Moment bounds for ions of spin 1/2 and 1 joined by two ligands at 80°

The cluster has seven orbitals and 11 electrons, with model parameters in eV:
- ion A: orbital d₁ at ε = 1; U = 4
- ligands L and M: orbitals x and y at ε = −8; U = 4, J = 0.8
- ion B: orbitals d₁ and d₂ at ε = −1.8; U = 4, J = 0.6
Each atom has Σ εᵢnᵢ + U Σ nᵢ↑nᵢ↓, plus Kanamori's (U − 5J/2)nᵢnⱼ − 2J Sᵢ·Sⱼ + J(c†ᵢ↑c†ᵢ↓cⱼ↓cⱼ↑ + h.c.) for each pair of its orbitals. The hopping −t Σσ (c†ᵢσ cⱼσ + h.c.) has t = 0.77 for A(d₁)–L(x) and A(d₁)–M(x); t = −0.77 for B(d₁)–L(x) and B(d₁)–M(x); t = 0.92 for A(d₁)–L(y), B(d₁)–L(y), A(d₁)–M(y) and B(d₁)–M(y).

E(S) is this finite model's lowest energy with total spin S, measured from −32.4 eV, the rounded minimum without hopping. Do high-degree operators on single atoms or bilinears between atoms give the better lower bound?

Bounds are rounded outwards (lower ones down, upper ones up). Gaps and percentages come from the printed numbers, and those marked ≤ are rounded up.

Writing n(s) for n electrons with spin s, the interacting atoms have these lowest energies at and near their fillings:
- A: 0(0) at 0; 1(1/2) at 1; 2(0) at 6
- L and M: 2(0) at −12.8; 2(1) at −14.4; 3(1/2) at −16; 4(0) at −16
- B: 1(1/2) at −1.8; 2(0) at −0.2; 2(1) at −1.4; 3(1/2) at 3.6

Without hopping, a lowest state has 1(1/2) on A, 4(0) on L, 4(0) on M and 2(1) on B, at 1 − 16 − 16 − 1.4. With it, numerical eigenvectors give E(1/2) ≤ −1.04129 and E(3/2) ≤ −1.03534. For certified lower bounds we minimize ⟨H⟩ over symmetric moments that make ⟨X†Y⟩ positive semidefinite for X and Y in one list for the whole cluster, in a state annihilated by Σnᵢ − 11, by the total Sᶻ − S and S⁺, and by operators that lead to an impossible sector. The list always has 1, c, c† and the bilinears within each atom.

One route adds the bilinears between atoms, which gives the D, Q and G conditions. The other makes each interacting atom's density matrix positive, and adds the spin-½ parts of its cubic operators c†cc and quintic ones c†c†ccc, with adjoints, in which just one orbital, a hopping one, appears an odd number of times. For example, with L's orbitals numbered in order, the commutator of c₁↑ with that atom's energy is −8c₁↑ + 4n₁↓c₁↑ + 1.6n₂↑c₁↑ + 2.4n₂↓c₁↑ − 0.8S⁻₂c₁↓ + 0.8c†₁↓c₂↓c₂↑. Spin dressing adds Sᶻc↑ + S⁻c↓, with an ion's spin and another atom's hopping electron.

constraints | moments for each S | seconds | E(1/2) ≥ | E(3/2) ≥ | gap/|E(1/2)|
atomic density matrices | 179, 179 | 0.3 | −1.292 | −1.0404 | 24%
those + cubic | 433, 433 | 1.1 | −1.1101 | −1.03541 | 6.6%
those + cubic + quintic | 937, 937 | 5.6 | −1.1054 | −1.03540 | 6.2%
DQG | 595, 595 | 1.7 | −1.04130 | −1.03535 | ≤0.01%
DQG + atomic density matrices | 607, 607 | 5.0 | −1.04130 | −1.03535 | ≤0.01%
both routes | 1271, 1271 | 27 | −1.04130 | −1.03535 | ≤0.01%
both + spin dressing | 1621, 1621 | 49 | −1.04130 | −1.03535 | ≤0.01%

For the doublet, which hopping takes down to −1.04 eV, DQG ends within 0.01 meV, while the atomic route leaves 64.11 meV. The trial states put the quartet 5.95 meV above the doublet, and the table proves at least 5.94 meV. These are some uncertified optimal moments for S = 1/2, each rounded on its own, where a hop is Σσ (c†c + h.c.).

mean of | first row | with cubic | DQG | last row | trial state, symmetrized
electrons in A(d₁) | 1.000 | 1.034 | 1.085 | 1.085 | 1.085
electrons in L(x) | 1.985 | 1.961 | 1.968 | 1.968 | 1.968
electrons in L(y) | 1.887 | 1.937 | 1.946 | 1.946 | 1.946
electrons in B(d₁) | 1.000 | 1.048 | 1.085 | 1.085 | 1.085
electrons in B(d₂) | 1.255 | 1.123 | 1.000 | 1.000 | 1.000
spin squared on A | 0.750 | 0.723 | 0.685 | 0.685 | 0.685
spin squared on B | 1.679 | 1.780 | 1.892 | 1.892 | 1.892
hop A(d₁)–L(x) | 0.095 | 0.266 | 0.231 | 0.231 | 0.231
hop A(d₁)–L(y) | 0.620 | 0.369 | 0.325 | 0.325 | 0.325
hop L(x)–B(d₁) | −0.093 | −0.256 | −0.230 | −0.230 | −0.230
hop L(y)–B(d₁) | 0.618 | 0.358 | 0.324 | 0.324 | 0.324
spin product of A and B | −0.764 | −0.812 | −0.874 | −0.874 | −0.874

Scaling every hopping changes the comparison as follows.

S | factor | E(S) ≤ | with cubic | gap | DQG | gap
1/2 | 0.25 | −0.071434 | −0.07174 | 0.43% | −0.071436 | ≤0.01%
1/2 | 0.5 | −0.27976 | −0.2850 | 1.9% | −0.27977 | ≤0.01%
1/2 | 2 | −3.90430 | −4.104 | 5.1% | −3.90454 | ≤0.01%
1/2 | 4 | −12.97829 | −13.085 | 0.82% | −12.97840 | ≤0.01%
3/2 | 0.25 | −0.071405 | −0.071407 | ≤0.01% | −0.071406 | ≤0.01%
3/2 | 0.5 | −0.27932 | −0.27934 | ≤0.01% | −0.27933 | ≤0.01%
3/2 | 2 | −3.38688 | −3.38731 | 0.013% | −3.38689 | ≤0.01%
3/2 | 4 | −9.34251 | −9.3436 | 0.012% | −9.34252 | ≤0.01%